Weighted clusters for a compass–Heisenberg-type model on the frustrated bilayer honeycomb lattice, K = (1, 1, 1), J = 0.1

Spins 1/2 with Pauli matrices σ = (X, Y, Z) sit on the infinite frustrated bilayer honeycomb lattice. Its 2D cell has four sites (A1 to A4), and A3(−1,0) is A3 shifted by (−1,0) cells. Each cell's 14 bonds form three symmetry classes:
class 1, K₁ = 1: x-bonds A1–A3, A1–A3(−1,0), A1–A3(0,−1), A2–A4, A2–A4(1,0), A2–A4(0,1) (in a layer, making separate nets)
class 2, K₂ = 1: x-bonds A1–A4, A2–A3 (rungs, making dimers)
class 3, K₃ = 1: y-bonds A1–A2, A1–A2(−1,0), A1–A2(0,−1); z-bonds A3–A4, A3–A4(1,0), A3–A4(0,1) (diagonals between the layers, making separate nets)
H = Σ K σᵞᵢσᵞⱼ + J Σ σᵢ·σⱼ counts each bond once, with J = 0.1. Here γ is the bond's own axis. Bound the ground-state energy per site, e.

Bounds are rounded outwards (lower ones down, upper ones up). Unless stated otherwise, gaps and percentages come from the printed numbers.

Let k₁, k₂, k₃ be the means of ⟨σᵞσᵞ⟩ over each class and c₁, c₂, c₃ those of ⟨σ·σ⟩ over each class. Then e = 1.5 k₁ + 0.5 k₂ + 1.5 k₃ + 0.15 c₁ + 0.05 c₂ + 0.15 c₃. A symmetry that permutes the bonds' axes permutes X, Y and Z with them, by a rotation that includes time reversal if the permutation is odd. One bond is diagonal in Bell states, with levels −1.3, −0.9, 1.1, 1.1. Term by term, e ≥ −(7/2) × 1.3 = −4.5500.

Any state bounds e from above. These repeat a unit along the given cell vectors, perhaps with commuting or disjoint gates on top, so that interval arithmetic can evaluate them on the infinite lattice.
optimized unit | repeated by | e ≤
four unentangled spins | (1,0) (0,1) | −2.05 + 10⁻⁶
four spins with 14 commuting gates exp(−iθSᶻSᶻ), one a bond, in local axes | (1,0) (0,1) | −2.1430
one 16-site cluster | (2,0) (0,2) | −2.1151
one 12-site cluster joined by three 4-site gates | (1,1) (1,−2) | −2.1456

For Anderson's cluster bound, spread one cell's total couplings, 6 for k₁, 2 for k₂, 6 for k₃, 0.6 for c₁, 0.2 for c₂ and 0.6 for c₃, over the matching terms in a cluster, to make an operator W. Averaged over its symmetry copies, ⟨W⟩ = 4e in the ground state, so e ≥ λ/4 for its lowest eigenvalue λ. The weights can be tuned, and other terms added with weights that cancel over equivalent places, since neither changes that average. These are six of 45 clusters tried with tuned weights, each the best trade-off of bound and simplicity in its size range, except V, picked as a weaker contrast:
I, A1 with four of its seven neighbours: A1, A4, A3(−1,0), A3(0,−1), A2
II, A1 with six of its seven neighbours: A1, A3, A4, A3(−1,0), A3(0,−1), A2(−1,0), A2(0,−1)
III, a class-2 bond with its six neighbours: A1, A4, A2, A3, A2(−1,0), A2(0,−1), A3(−1,0), A3(0,−1)
IV, a tetrahedron with six of its eight neighbours: A1, A2, A3, A4, A1(1,0), A1(0,1), A4(1,0), A4(0,1), A2(−1,0), A2(0,−1)
V, a class-3 bond with eight of its ten neighbours: A1, A2, A1(1,0), A1(0,1), A2(−1,0), A2(0,−1), A3(−1,0), A3(0,−1), A4(1,0), A4(0,1)
VI, a tetrahedron with its eight neighbours: A1, A2, A3, A4, A1(1,0), A1(0,1), A2(−1,0), A2(0,−1), A3(−1,0), A3(0,−1), A4(1,0), A4(0,1)

The table has certified lower bounds on e, with the number of free weights in brackets. The gap is from a row's best bound to the best trial state's energy, relative to that energy's magnitude, 2.1456.
cluster | sites | bonds by class | equal weights | tuned weights | added pair terms | added four-site terms | gap | seconds
I | 5 | 3+1+3 | −2.3424 | −2.3262 (4) | −2.2932 (11) | −2.2888 (19) | 6.7% | 0.1
II | 7 | 5+3+5 | −2.2572 | −2.2260 (10) | −2.2191 (32) | not run | 3.4% | 0.7
III | 8 | 6+4+6 | −2.2320 | −2.2091 (2) | −2.2077 (4) | −2.2075 (7) | 2.9% | 0.6
IV | 10 | 8+4+8 | −2.2484 | −2.1882 (20) | −2.1679 (69) | not run | 1.0% | 6
V | 10 | 4+4+5 | −2.4482 | −2.3961 (2) | −2.2099 (24) | not run | 3.0% | 1
VI | 12 | 10+6+10 | −2.2051 | −2.1706 (6) | −2.1644 (17) | not run | 0.88% | 3
On VI, tuned weights close 58% of the gap from −2.2051 and added pair terms 10%.

Number the sites of VI from 1 to 12. Each row's terms share its weight evenly.
for | terms | equal weight | mean in a ground state of that W | tuned weight
k₁ | 1–3, 2–4 | 1.2 | −0.867 | 3
k₁ | 1–9, 1–10, 2–11, 2–12, 3–5, 3–6, 4–7, 4–8 | 4.8 | −0.906 | 3
k₂ | 1–4, 2–3 | 2/3 | −0.872 | 2.9
k₂ | 5–11, 6–12, 7–9, 8–10 | 4/3 | −0.934 | −0.9
k₃ | 1–2, 3–4 | 1.2 | −0.184 | 2.3
k₃ | 1–7, 1–8, 2–5, 2–6, 3–11, 3–12, 4–9, 4–10 | 4.8 | −0.232 | 3.7
c₁ | 1–3, 2–4 | 0.12 | −0.965 | 0.2
c₁ | 1–9, 1–10, 2–11, 2–12, 3–5, 3–6, 4–7, 4–8 | 0.48 | −1.033 | 0.4
c₂ | 1–4, 2–3 | 1/15 | −0.830 | 0.2
c₂ | 5–11, 6–12, 7–9, 8–10 | 2/15 | −0.974 | 0
c₃ | 1–2, 3–4 | 0.12 | 0.821 | 0.7
c₃ | 1–7, 1–8, 2–5, 2–6, 3–11, 3–12, 4–9, 4–10 | 0.48 | 0.895 | −0.1
Equal weights let k₃ be −0.232 on 1–7 but −0.184 on the equivalent 1–2. Tuning gives these two terms the weights 0.46 and 1.2, and both means become −0.200 in a mixture of the tuned W's lowest states. With these rounded weights, interval Cholesky factorization proves W ≥ −8.6842, so e ≥ −2.1711. The table's −2.1706 comes from a separate certificate, with the weights tuned to seven decimals.

That optimum still tells apart operators that the lattice makes equivalent. Added terms equalize the sets (a) and (b) in turn, each the best of up to four tried, using two of the eleven further free weights.
set | added terms | mean just before its turn | weight
(a) | X₁X₅, X₁X₆, X₄X₁₁, X₄X₁₂, X₂X₇, X₂X₈, X₃X₉, X₃X₁₀ | 0.900 | −1.4
(a) | X₅X₆, X₇X₈, X₉X₁₀, X₁₁X₁₂ | 0.933 | 1.4
(b) | X₁X₁₁, X₁X₁₂, X₂X₉, X₂X₁₀, X₄X₅, X₄X₆, X₃X₇, X₃X₈ | −0.904 | 0.7
(b) | X₅X₁₂, X₆X₁₁, X₇X₁₀, X₈X₉ | −0.913 | −0.7
The twelve earlier weights are now 2, 4, 2.3, −0.3, 2.1, 3.9, 0.2, 0.4, 0.2, 0, 0.4, 0.2. With this rounding, W ≥ −8.6628, so e ≥ −2.1657, a gain of 0.0054. With unrounded weights, the two steps bring 88% and 12% of the gain. The table's −2.1644 comes from a separate certificate, with all 17 free weights tuned to seven decimals.

The best lower bound is the table's entry for VI with added pair terms, whose certificate isn't printed. So −2.1644 ≤ e ≤ −2.1456, which is 0.0956 to 0.1144 below the unentangled state's −2.05. Diagonalizing 16 sites with periods (2,−2) (1,1) gives an uncertified −2.1564.
uncertified mean | optimum of cluster VI | best trial state | difference × coefficient in e
k₁ | −0.9127 | −0.9535 | −0.0612
k₂ | −0.9130 | −0.9533 | −0.0202
k₃ | −0.1844 | −0.1216 | 0.0942
c₁ | −0.9772 | −1.0131 | −0.0054
c₂ | −0.9343 | −0.9809 | −0.0023
c₃ | 0.8738 | 0.9640 | 0.0135
The last column adds up to 0.0186, which differs from cluster VI's gap of 0.0188 owing to rounding.

Retuning cluster IV, without added terms, at other values of J gives these bounds, beside some of its uncertified means:
J | e ≥ | c₁ | c₂ | c₃
−0.5 | −2.0797 | −0.37 | −0.42 | 0.94
−0.3 | −2.0354 | −0.66 | −0.77 | 0.85
−0.1 | −2.0825 | −0.82 | −0.88 | 0.86
0.3 | −2.4501 | −1.09 | 0.18 | −0.51
0.5 | −3.0441 | −1.18 | 0.82 | −1.25
0.9 | −4.3896 | −1.28 | 0.95 | −1.32
Used as a trial state at another J, the original ground state has energy e + (1.5 c₁ + 0.5 c₂ + 1.5 c₃)(J − 0.1), which can't be below that row's bound. Since e ≤ −2.1456, J = 0.3 gives 1.5 c₁ + 0.5 c₂ + 1.5 c₃ ≥ (−2.4501 + 2.1456)/0.2 ≥ −1.523 and J = −0.1 gives 1.5 c₁ + 0.5 c₂ + 1.5 c₃ ≤ (−2.0825 + 2.1456)/(−0.2) ≤ −0.315.